Cluster expansion of a lattice gas on the simple cubic lattice: how to share the energy among clusters

The infinite simple cubic lattice consists of the integer points (x, y, z), with metric R² = x² + y² + z². Each site has an occupation n = 0 or 1, and H = Σ V nᵢnⱼ + Σ W nᵢnⱼnₖ − Σ μ nᵢ, counting each pair once, with couplings labelled by symmetry class. W acts on every image of the right triangle (0,0,0), (1,0,0), (0,1,0) (12 per site).

class | R² | example | pairs per site
1 | 1 | (0,0,0) to (1,0,0) | 3
2 | 2 | (0,0,0) to (1,1,0) | 6
3 | 3 | (0,0,0) to (1,1,1) | 4

Bound the ground-state energy per site, E₀, for (V₁, V₂, V₃, W, μ) = (6, 4, 2, 2, 85), (4, 2, 1, 1, 44) and (4, 3, 1, −1, 7).

With spatial averages θ = ⟨n⟩, P = ⟨nᵢnⱼ⟩ and T = ⟨nᵢnⱼnₖ⟩, the energy per site is E = 3V₁P₁ + 6V₂P₂ + 4V₃P₃ + 12WT − μθ. If a cluster's energy ε averages to E over its symmetry images, then E₀ ≥ min ε. Equal shares divide each coefficient by the number of such terms in the cluster. Optimized shares, from a linear program, move weight between terms that are congruent under the lattice's symmetries. Consistent marginals also allow differences of congruent products that are not in H, which average to zero too. Every bound is checked exactly on all states. The clusters need not be nested, and a site's letter also stands for its value.

sites | cluster | terms in θ, P₁, P₂, P₃, T | states up to symmetry
8 | a (0,0,0), b (1,0,0), c (0,1,0), d (1,1,0), e (0,0,1), f (1,0,1), g (0,1,1), k (1,1,1) | 8, 12, 12, 4, 24 | 22
10 | a (0,0,−1), b (1,0,−1), c (0,−1,0), d (1,−1,0), e (0,0,0), f (1,0,0), g (0,1,0), k (1,1,0), l (0,0,1), m (1,0,1) | 10, 13, 16, 8, 24 | 123
12 | a (0,0,0), b (1,0,0), c (2,0,0), d (0,1,0), e (1,1,0), f (2,1,0), g (0,0,1), k (1,0,1), l (2,0,1), m (0,1,1), o (1,1,1), p (2,1,1) | 12, 20, 22, 8, 44 | 378
13 | a (−1,0,−1), b (0,0,−1), c (0,1,−1), d (−1,−1,0), e (0,−1,0), f (−1,0,0), g (0,0,0), k (1,0,0), l (0,1,0), m (1,1,0), o (0,−1,1), p (0,0,1), r (1,0,1) | 13, 18, 24, 12, 36 | 828

The 8-site cluster can be checked by hand. The table below lists its states up to symmetry, with their sums of the terms in θ, P₁, P₂, P₃, T, and their energies.
For (6, 4, 2, 2, 85), equal shares for (θ, P₁, P₂, P₃, T) are (−85/8, 3/2, 2, 2, 1), which gives ε₁ ≥ −257/8.
For (4, 2, 1, 1, 44), equal shares are (−11/2, 1, 1, 1, 1/2), which gives ε₂ ≥ −16.
For (4, 3, 1, −1, 7), equal shares are (−7/8, 1, 3/2, 1, −1/2), which gives ε₃ ≥ −7/8.

abcdefgk | sums of its terms | 8ε₁ | 2ε₂ | 8ε₃
00000000 | 0, 0, 0, 0, 0 | 0 | 0 | 0
00000001 | 1, 0, 0, 0, 0 | −85 | −11 | −7
00000011 | 2, 1, 0, 0, 0 | −158 | −20 | −6
00000110 | 2, 0, 1, 0, 0 | −154 | −20 | −2
00000111 | 3, 2, 1, 0, 1 | −207 | −26 | 3
00001111 | 4, 4, 2, 0, 4 | −228 | −28 | 12
00010110 | 3, 0, 3, 0, 0 | −207 | −27 | 15
00010111 | 4, 3, 3, 0, 3 | −232 | −29 | 20
00011000 | 2, 0, 0, 1, 0 | −154 | −20 | −6
00011001 | 3, 1, 1, 1, 0 | −211 | −27 | 7
00011011 | 4, 3, 2, 1, 2 | −240 | −30 | 20
00011110 | 4, 2, 3, 1, 1 | −244 | −31 | 28
00011111 | 5, 5, 4, 1, 6 | −237 | −29 | 37
00111100 | 4, 2, 2, 2, 0 | −252 | −32 | 28
00111101 | 5, 4, 4, 2, 3 | −257 | −32 | 49
00111111 | 6, 7, 6, 2, 10 | −218 | −26 | 62
01101001 | 4, 0, 6, 0, 0 | −244 | −32 | 44
01101011 | 5, 3, 6, 1, 3 | −253 | −32 | 57
01101111 | 6, 6, 7, 2, 8 | −230 | −28 | 74
01111110 | 6, 6, 6, 3, 6 | −246 | −30 | 78
01111111 | 7, 9, 9, 3, 15 | −175 | −20 | 95
11111111 | 8, 12, 12, 4, 24 | −88 | −8 | 120

For (6, 4, 2, 2, 85), take vacancies only at (0,0,0), (1,1,0), (0,0,1), with periods (2,0,0), (0,2,0), (0,0,2) (8-site cell, space group P4/mmm). Its moments (θ, P₁, P₂, P₃, T) are (5/8, 1/3, 1/3, 1/2, 1/8), so E₀ ≤ −257/8. The table gives a lowest state of each cluster under equal shares, and its lower bounds. Gaps, in brackets, are relative to the ordering energy (a uniformly random configuration’s energy minus this one’s), −27 + 257/8 = 41/8. An entry “same” repeats the bound to its left.

sites | lowest state | equal | optimized | marginals
8 | 00111101 | −257/8 | same | same
10 | 1111001111 | −552/13 (202%) | −65/2 (7.3%) | −162/5 (5.4%)
12 | 101101101101 | −6722/165 (168%) | −257/8 | same
13 | 1011010101101 | −498/13 (121%) | −65/2 (7.3%) | −162/5 (5.4%)

So E₀ = −257/8. On 10 sites equal shares pick 1111001111, which, averaged over the cluster's symmetries, gives ⟨ef⟩ = 0 but ⟨ab⟩ = 1, although these are congruent. On 10 sites optimized shares still allow 0001110110 (2/7), 0110111001 (1/14), 0111011110 (4/7) and 1111001111 (1/14), which give ⟨adef⟩ = 3/28 but ⟨abce⟩ = 1/14.

For (4, 2, 1, 1, 44), take particles only where x + y + z ≡ 0 mod 2 (2-site cell, rock-salt order). Its moments are (1/2, 0, 1/2, 0, 0), so E₀ ≤ −16. Gaps, in brackets, are relative to the ordering energy, −27/2 + 16 = 5/2.

sites | lowest state | equal | optimized | marginals
8 | 00111100 | −16 | same | same
10 | 1111001111 | −1398/65 (220%) | −65/4 (10%) | −81/5 (8.0%)
12 | 101101101101 | −3328/165 (167%) | −16 | same
13 | 1011010101101 | −757/39 (136%) | −65/4 (10%) | −81/5 (8.0%)

So E₀ = −16. On 10 sites optimized shares still allow 0001110100 (1/4), 0110011001 (1/4), 0110011101 (1/4), 0111101101 (1/8) and 1111001111 (1/8), which give ⟨ade⟩ = 5/32 but ⟨abc⟩ = 3/16.

For (4, 3, 1, −1, 7), take particles only at (0,0,0), with periods (2,0,0), (0,2,0), (0,0,2) (8-site cell, space group Pm-3m). Its moments are (1/8, 0, 0, 0, 0), so E₀ ≤ −7/8. Gaps, in brackets, are relative to the ordering energy, 7/2 + 7/8 = 35/8. Consistent marginals gain nothing over optimized shares on these clusters.

sites | lowest state | equal | optimized
8 | 00000001 | −7/8 | same
10 | 0001000100 | −7/5 (12%) | −7/6 (6.7%)
12 | 000000000101 | −7/6 (6.7%) | −7/8
13 | 0011000000001 | −21/13 (17%) | −7/6 (6.7%)

So E₀ = −7/8. On 10 sites equal shares pick 0001000100, which gives ⟨e⟩ = 0 but ⟨a⟩ = 1/4.

The linear programs for the two largest clusters took 0.2 s on 12 sites and 0.4 s on 13 sites.